Testing seven moments of three qubits

X, Y, Z are Pauli matrices. Does any state have these means?
  (a) ⟨X₃⟩ = 0.3, ⟨X₁Z₂⟩ = −0.1, ⟨X₁Z₃⟩ = −0.1, ⟨Y₁Y₂⟩ = 0.1, ⟨X₁Z₂X₃⟩ = −0.9, ⟨Y₁Y₂X₃⟩ = −0.2, ⟨Z₁X₂X₃⟩ = 0.3
  (b) ⟨X₃⟩ = 0.9, ⟨X₁Z₂⟩ = 0, ⟨X₁Z₃⟩ = 0.2, ⟨Y₁Y₂⟩ = −0.6, ⟨X₁Z₂X₃⟩ = 0, ⟨Y₁Y₂X₃⟩ = −0.2, ⟨Z₁X₂X₃⟩ = 0.4
  (c) ⟨X₃⟩ = 0.3, ⟨X₁Z₂⟩ = −0.3, ⟨X₁Z₃⟩ = −0.3, ⟨Y₁Y₂⟩ = −0.1, ⟨X₁Z₂X₃⟩ = −0.9, ⟨Y₁Y₂X₃⟩ = −0.3, ⟨Z₁X₂X₃⟩ = 0
  (d) ⟨X₃⟩ = 0.9, ⟨X₁Z₂⟩ = −0.6, ⟨X₁Z₃⟩ = 0.4, ⟨Y₁Y₂⟩ = −0.2, ⟨X₁Z₂X₃⟩ = −0.4, ⟨Y₁Y₂X₃⟩ = −0.4, ⟨Z₁X₂X₃⟩ = 0

(a) For A = x₁·X₁ + x₂·iZ₁Y₂ + x₃·X₁X₃ + x₄·Z₂X₃ + x₅·Z₃ with real x, every state has ⟨A†A⟩ = xᵀMx ≥ 0. Here Mᵢⱼ is the real part of ⟨Oᵢ†Oⱼ⟩, for the operators O in A:
  M₁₁ = 1; M₁₂ = ⟨Y₁Y₂⟩; M₁₃ = ⟨X₃⟩; M₁₄ = ⟨X₁Z₂X₃⟩; M₁₅ = ⟨X₁Z₃⟩
  M₂₂ = 1; M₂₃ = ⟨Y₁Y₂X₃⟩; M₂₄ = ⟨Z₁X₂X₃⟩; M₂₅ = 0
  M₃₃ = 1; M₃₄ = ⟨X₁Z₂⟩; M₃₅ = 0
  M₄₄ = 1; M₄₅ = 0
  M₅₅ = 1
With the given numbers, M = [[1, 0.1, 0.3, −0.9, −0.1], [0.1, 1, −0.2, 0.3, 0], [0.3, −0.2, 1, −0.1, 0], [−0.9, 0.3, −0.1, 1, 0], [−0.1, 0, 0, 0, 1]]. No principal 2 × 2 minor is negative. Completing squares,
  10xᵀMx = (1/10)(−x₁ + 10x₅)² + (1/10)(x₁ + 10x₂ − 2x₃ + 3x₄)² + (1/60)(8x₁ + 24x₃ − x₄)² + (1/1308)(−110x₁ + 109x₄)² − (282/545)x₁².

The squared forms are independent, so a negative coefficient makes xᵀMx negative for some x, and no state has these means. For example, A = 3X₁ − iZ₁Y₂ − X₁X₃ + 3Z₂X₃ demands 20 − 6⟨Y₁Y₂⟩ − 6⟨X₃⟩ + 18⟨X₁Z₂X₃⟩ + 2⟨Y₁Y₂X₃⟩ − 6⟨Z₁X₂X₃⟩ − 6⟨X₁Z₂⟩ ≥ 0, but 20 − 6·0.1 − 6·0.3 + 18·(−0.9) + 2·(−0.2) − 6·0.3 − 6·(−0.1) = −0.2.

(b) With the given numbers, M = [[1, −0.6, 0.9, 0, 0.2], [−0.6, 1, −0.2, 0.4, 0], [0.9, −0.2, 1, 0, 0], [0, 0.4, 0, 1, 0], [0.2, 0, 0, 0, 1]]. Completing squares,
  10xᵀMx = (2/5)(2x₂ + 5x₄)² + (2/5)(x₁ + 5x₅)² + (1/10)(9x₁ − 2x₂ + 10x₃)² + (3/50)(5x₁ − 14x₂)² − (94/25)x₂².

No state has these means: A = 3X₁ + 2iZ₁Y₂ − 2X₁X₃ − Z₂X₃ − Z₃ demands 19 + 12⟨Y₁Y₂⟩ − 12⟨X₃⟩ − 6⟨X₁Z₂X₃⟩ − 6⟨X₁Z₃⟩ − 8⟨Y₁Y₂X₃⟩ − 4⟨Z₁X₂X₃⟩ + 4⟨X₁Z₂⟩ ≥ 0, but 19 + 12·(−0.6) − 12·0.9 − 6·0.2 − 8·(−0.2) − 4·0.4 = −0.2.

(c) With the given numbers, M = [[1, −0.1, 0.3, −0.9, −0.3], [−0.1, 1, −0.3, 0, 0], [0.3, −0.3, 1, −0.3, 0], [−0.9, 0, −0.3, 1, 0], [−0.3, 0, 0, 0, 1]]. Completing squares,
  10xᵀMx = (1/10)(−3x₁ + 10x₅)² + (1/10)(−x₁ + 10x₂ − 3x₃)² + (9/100)(10x₁ + 3x₃ − 10x₄)² + (1/100)(−3x₃ + 10x₄)² + (41/5)x₃².

No square has a negative coefficient, which proves nothing by itself. But the means are those of |↑↑↓⟩ + 3|↑↓↓⟩ + 3|↓↓↑⟩ + |↓↓↓⟩ (with Z = 1 on ↑), of squared norm 20.

(d) With the given numbers, M = [[1, −0.2, 0.9, −0.4, 0.4], [−0.2, 1, −0.4, 0, 0], [0.9, −0.4, 1, −0.6, 0], [−0.4, 0, −0.6, 1, 0], [0.4, 0, 0, 0, 1]]. Completing squares,
  10xᵀMx = (2/5)(2x₁ + 5x₅)² + (2/5)(−x₁ + 5x₂ − 2x₃)² + (2/5)(−2x₁ − 3x₃ + 5x₄)² + (1/120)(29x₁ + 24x₃)² − (73/120)x₁².

No state has these means: A = 3X₁ − iZ₁Y₂ − 4X₁X₃ − Z₂X₃ − Z₃ demands 28 − 6⟨Y₁Y₂⟩ − 24⟨X₃⟩ − 6⟨X₁Z₂X₃⟩ − 6⟨X₁Z₃⟩ + 8⟨Y₁Y₂X₃⟩ + 2⟨Z₁X₂X₃⟩ + 8⟨X₁Z₂⟩ ≥ 0, but 28 − 6·(−0.2) − 24·0.9 − 6·(−0.4) − 6·0.4 + 8·(−0.4) + 8·(−0.6) = −0.4.